Second-order bounds on the dipole moment μ_z of triplet SH⁺

SH⁺ has a bond of 1.37 Å, with z pointing from S to H. Ĥ is the Coulomb Hamiltonian of 6 electrons in all 10 6-31G orbitals outside a frozen core of 10 electrons, where Hartree–Fock (ROHF) fills 4σ² 5σ² 2π². Its rounded integrals define a finite-basis problem, not the continuum one. Energies are in Eh, with totals counted from E(ROHF) = −397.696 Eh. The spin-averaged Fock levels are 4σ −1.297 (84% on S), 5σ −0.867 (73% on S), 2π −0.562 (100% on S), 6σ −0.111, 7σ 0.156, 8σ 0.222, 3π 0.224 and 9σ 0.760. Percentages are uncertified weights of orbitals on atoms and, below, of vectors in excitations i → a of the ROHF determinant (only the largest are listed).

ψ is the lowest of 1732 ³A₂ states (in C₂v), and A is the dipole moment μ_z, Σqz over all charges q, about the centre of nuclear charge (in D). Operators are projected on these states. Enclose ⟨A⟩ in ψ with a width quadratic in the error of the trial states φ: configuration interaction truncated by excitation rank. A sharp floor under the second level may be used. Bounds are rounded outwards. Widths are taken from the printed bounds; other table entries, intermediate steps and diagnostics use unrounded values.

As exceptions, shares of the width and ratios quoted in the text come from the printed numbers. The bound s on the sine of φ's angle to ψ is rounded up.

The one-electron matrix of A has the rounded eigenvalues −8.57, −6.25, −1.89, −1.6, 0.39 (×4), 2.6, 6.31, and the frozen electrons add 3.87. Filling the unrounded ones from either end with 4 up spins and 2 down spins gives A₋ = −29.3 ≤ A ≤ A₊ = 22.5. The second ³A₂ level (94% 5σ → 6σ), rounded down, is β = 0.356. A verified Cholesky factorization of Ĥ − β plus a rank-one term proves that only ψ lies below it (this step needs the whole matrix, and is not timed below). Let E and a be the means in φ, r = (Ĥ − E)φ, σ = ‖r‖ and f = (A − a)φ. By Temple and Eckart, the sine of φ's angle to ψ is at most s = σ/√(σ² + (β − E)²).

For x ⊥ φ, subtracting [Ĥ, |x⟩⟨φ| − |φ⟩⟨x|] from A leaves ⟨A⟩ unchanged since ψ is an eigenstate (the hypervirial theorem). In φ, the mean becomes a′ = a − 2⟨r, x⟩ and the spread ρ = ‖f − Kx‖, where K is Ĥ − E projected off φ. Splitting ψ along and across φ then puts ⟨A⟩ between a′ ∓ 2sρ + s²(A∓ − a′ ∓ 2σ‖x‖), and solving Kx ≈ f removes the term linear in s.

CISDT has E = −0.0398 and σ = 0.03102, so s = 0.03102/√(0.03102² + 0.3958²) ≈ 0.0782. It has a = 1.565, ‖f‖ = 4.927 and ⟨r, f⟩ = 0.000419. On f, K has mean 0.54826 and root mean square 0.56550, so the best multiple is x = (0.54826/0.56550²) f = 1.71 f, with ρ = 4.927×√(1 − (0.54826/0.56550)²) ≈ 1.21. With x minimizing ρ among m vectors f, Kf, …:
m | ms | ρ | ‖x‖ | a′ | 2sρ | lower | upper
0 | – | 4.93 | 0 | 1.565 | 0.770 | 0.6 | 2.5
1 | 16 | 1.21 | 8.45 | 1.564 | 0.189 | 1.18 | 1.89
2 | 31 | 0.656 | 8.99 | 1.562 | 0.103 | 1.26 | 1.80
4 | 62 | 0.227 | 9.28 | 1.563 | 0.0355 | 1.33 | 1.73
8 | 90 | 0.0392 | 9.34 | 1.563 | 0.00612 | 1.36 | 1.71
16 | 130 | 0.000438 | 9.35 | 1.563 | 6.85×10⁻⁵ | 1.37 | 1.70

At m = 8 the bounds are 1.563 − 0.00612 − 0.00610×(30.86 + 0.58) and 1.563 + 0.00612 + 0.00610×(20.94 + 0.58). The two terms in ρ are then 3.5% of the width, against 81% at m = 0. The last x is 94% 5σ → 6σ, and its largest contributions to a′ − a are −0.00081 (4σ 5σ² 2π → 6σ² 7σ 3π), −0.00047 (4σ² 5σ² → 2π 6σ² 3π) and −0.00040 (4σ 5σ² 2π → 6σ 7σ 8σ 3π).

Diagonalization gives 1.56263, from which these errors are counted. Each row uses the first m within 15% of its best width, and the last column divides its width by 0.155, the distance from ROHF's 1.718 to the uncertified true 1.563 (A₋ or A₊ marks a bound no better than that):
φ | dimension | σ | s | error of a | of the last a′ | width at m = 0 | m used | lower | upper | relative width
ROHF | 1 | 0.255 | 0.583 | 0.16 | 0.0044 | 32 | 2 | −12 | 12 | 150
CIS | 27 | 0.249 | 0.569 | 0.19 | 0.0038 | 30 | 2 | −12 | 12 | 150
CISD | 206 | 0.0426 | 0.108 | −0.00086 | 0.00045 | 2.8 | 8 | 1.19 | 1.83 | 4.1
CISDT | 710 | 0.0310 | 0.0782 | 0.0026 | 4.9×10⁻⁵ | 1.9 | 8 | 1.36 | 1.71 | 2.3
CISDTQ | 1347 | 0.00430 | 0.0109 | −6.8×10⁻⁵ | 3.6×10⁻⁷ | 0.23 | 16 | 1.5589 | 1.5652 | 0.041
CISDTQ5 | 1681 | 0.000775 | 0.00196 | 1.5×10⁻⁶ | −4.2×10⁻⁸ | 0.039 | 16 | 1.56251 | 1.56272 | 0.0014

From CIS to CISDTQ5, s falls 290-fold, the plain width 770-fold and the corrected one 110000-fold. The ROHF value, 1.717759, is first excluded by CISDT, and CISDTQ5 proves that correlation in this space lowers ⟨A⟩ by 0.15503 to 0.15525 D. ⟨A⟩ is positive, as CISD is the first to prove. Of the uncertified shift, −0.155, changes of occupation (chiefly 4σ −0.015, 5σ −0.032, 6σ +0.030, 3π +0.006 and 9σ +0.007) supply −0.103. The other −0.052 is off-diagonal, A_pq times the density matrix, with its largest terms from 5σ–6σ (2×3.73×(−0.0146) ≈ −0.11), 4σ–5σ (2×2.90×0.0103 ≈ 0.060) and 6σ–8σ (2×3.56×(−0.00613) ≈ −0.044).

Changing S–H from 1.37 Å, with new orbitals, CISDTQ5 gives:
S–H | ROHF | range | s | m | ρ | a′ | lower | upper
1.20 Å | 1.61 | [−26.8, 22.1] | 0.0014 | 16 | 0.00019 | 1.550926 | 1.550872 | 1.550964
1.60 Å | 1.99 | [−32.5, 23.2] | 0.0033 | 16 | 0.0011 | 1.58889 | 1.58851 | 1.58914
1.80 Å | 2.37 | [−35.2, 23.7] | 0.0051 | 16 | 0.0030 | 1.6004 | 1.5994 | 1.6011
2.20 Å | 3.58 | [−40.7, 25] | 0.011 | 16 | 0.017 | 1.3659 | 1.3608 | 1.3690

So ⟨A⟩ is higher at 1.80 Å than at any other value shown.